4 to 15 fermions held together by a Yukawa potential in two dimensions

N identical fermions move in the two-dimensional continuum at zero total momentum, with H = Σpᵢ²/2m + Σv(rᵢⱼ) over all pairs and v(r) = −exp(−0.2r)/r. Units are ħ = m = 1. They have two spin states. Bound the bottom E of the spectrum when these hold 2 + 2, 5 + 2, 6 + 3 or 12 + 3 particles.

Bounds are rounded outwards (lower ones down, upper ones up), with each boson energy in the summary rounded up. Gaps come from the printed numbers.

Pairs. At zero total momentum H is the sum over pairs of ap² + v with a = 2/N (Hall–Post), so an even pair is above that operator's lowest even level, and an odd pair above its lowest odd one (0 if there is none). Even pairs outnumber odd ones by at most Σ(column − row) over the Young diagram whose columns are the spin populations.
Stars. H is also half the sum, over each choice of a central particle, of the others moving independently around it in ap² + v with a = 1/(N − 1) (Lévy-Leblond). They must fill its levels by Pauli's rule. Let Fₙ be the sum of the lowest n states; labels such as 1p count the levels within a partial wave. A spin state with n particles then contributes [(N − n)Fₙ + nFₙ₋₁]/2.
Upper bounds come from determinants of oscillator orbitals, the lowest being exp(−r²/2s), filled in the order x, y, xx, xy, …. With Q quanta, their internal kinetic energy is (Q + (N − 1))/2s, and their potential energy is a sum of Talmi integrals Iₖ, the means of v in the densities r²ᵏ exp(−r²/2s). As v is concave in r², any tangent α + λr² lies above it, and that solvable problem bounds E from the same side (envelope theory).

N = 2 + 2. At a = 1/2 the even and odd levels are at least −1.810 and −0.073. The diagram gives 0, so at least 3 of the 6 pairs are odd, and E ≥ 3 × (−1.810) + 3 × (−0.073) ≥ −5.65. At a = 1/3 the lowest states are at or above −2.807 (1s) and −0.174 (2s), so E ≥ 2 F₂ + 2 F₁ = 2 × (−2.981) + 2 × (−2.807) ≥ −11.58. The determinant has Q = 2 and ⟨H⟩ = 2.5/s + (11/4)I₀ + (5/2)I₁ + (3/4)I₂. At s = 0.916, I₀, I₁, … ≈ −1.131, −0.4864, −0.3296, so ⟨H⟩ ≈ 2.73 − 4.57 and E ≤ −1.84. The tangent at r = 3.21 has α ≈ −0.2985 and λ ≈ 0.01306, so E ≤ 6α + 5√(8λ) ≤ −0.17.

N = 5 + 2. At a = 2/7 the even and odd levels are at least −3.306 and −0.220. The diagram gives −9, so at least 15 of the 21 pairs are odd, and E ≥ 6 × (−3.306) + 15 × (−0.220) ≥ −23.14. At a = 1/6 the lowest states are at or above −5.804 (1s), −0.489 (2s), −0.486 (1p ×2) and −0.093 (3s), so E ≥ F₅ + 2.5 F₄ + 2.5 F₂ + F₁ = 1 × (−7.358) + 2.5 × (−7.265) + 2.5 × (−6.293) + 1 × (−5.804) ≥ −47.06. The determinant has Q = 7 and ⟨H⟩ = 6.5/s + (79/16)I₀ + (221/16)I₁ − (63/16)I₂ + (99/16)I₃. At s = 0.756, I₀, I₁, … ≈ −1.261, −0.5498, −0.3760, −0.2910, so ⟨H⟩ ≈ 8.60 − 14.14 and E ≤ −5.54. The tangent at r = 3.07 has α ≈ −0.3185 and λ ≈ 0.01509, so E ≤ 21α + 13√(14λ) ≤ −0.71.

N = 6 + 3. At a = 2/9 the even and odd levels are at least −4.305 and −0.325. The diagram gives −15, so on average at least 25.5 of the 36 pairs are odd, and E ≥ 10.5 × (−4.305) + 25.5 × (−0.325) ≥ −53.5. At a = 1/8 the lowest states are at or above −7.803 (1s), −0.706 (2s), −0.704 (1p ×2), −0.161 (3s) and −0.160 (2p ×2), so E ≥ 1.5 F₆ + 3 F₅ + 3 F₃ + 1.5 F₂ = 1.5 × (−10.238) + 3 × (−10.078) + 3 × (−9.213) + 1.5 × (−8.509) ≥ −86.0. The determinant has Q = 10 and ⟨H⟩ = 9/s + 8I₀ + 23I₁ − 7I₂ + 12I₃. At s = 0.507, I₀, I₁, … ≈ −1.577, −0.7044, −0.4898, −0.3842, so ⟨H⟩ ≈ 17.8 − 30.0 and E ≤ −12.2. The tangent at r = 2.47 has α ≈ −0.4316 and λ ≈ 0.03025, so E ≤ 36α + 18√(18λ) ≤ −2.2.

N = 12 + 3. At a = 2/15 the even and odd levels are at least −7.303 and −0.649. The diagram gives −66, so on average at least 85.5 of the 105 pairs are odd, and E ≥ 19.5 × (−7.303) + 85.5 × (−0.649) ≥ −197.9. At a = 1/14 the lowest states are at or above −13.802 (1s), −1.366 (2s), −1.364 (1p ×2), −0.385 (3s), −0.384 (2p ×2), −0.380 (1d ×2), −0.131 (4s) and −0.130 (3p ×2), so E ≥ 1.5 F₁₂ + 6 F₁₁ + 6 F₃ + 1.5 F₂ = 1.5 × (−20.200) + 6 × (−20.070) + 6 × (−16.532) + 1.5 × (−15.168) ≥ −272.7. The determinant has Q = 30 and ⟨H⟩ = 22/s + ⟨V⟩. At s = 0.51, ⟨H⟩ ≈ 43.14 − 70.93 and E ≤ −27.7. The tangent at r = 3 has α ≈ −0.3293 and λ ≈ 0.01626, so E ≤ 105α + 44√(30λ) ≤ −3.8.

Summary. The first bound puts every pair in the even level. The gap is between the best lower bound and the upper one, relative to the size of the lower bound.
N | no Pauli rule | parity | stars | upper bound | gap
2 + 2 | −10.86 | −5.65 | −11.58 | −1.84 | 67% (parity)
5 + 2 | −69.43 | −23.14 | −47.06 | −5.54 | 76% (parity)
6 + 3 | −155.0 | −53.5 | −86.0 | −12.2 | 77% (parity)
12 + 3 | −766.9 | −197.9 | −272.7 | −27.7 | 86% (parity)
Subtracting the energy of a Gaussian state of as many bosons proves that antisymmetry costs at least −5.65 + 8.28 = 2.63 for N = 4, −23.14 + 53.64 = 30.50 for N = 7, −53.5 + 120.1 = 66.6 for N = 9 and −197.9 + 597.7 = 399.8 for N = 15.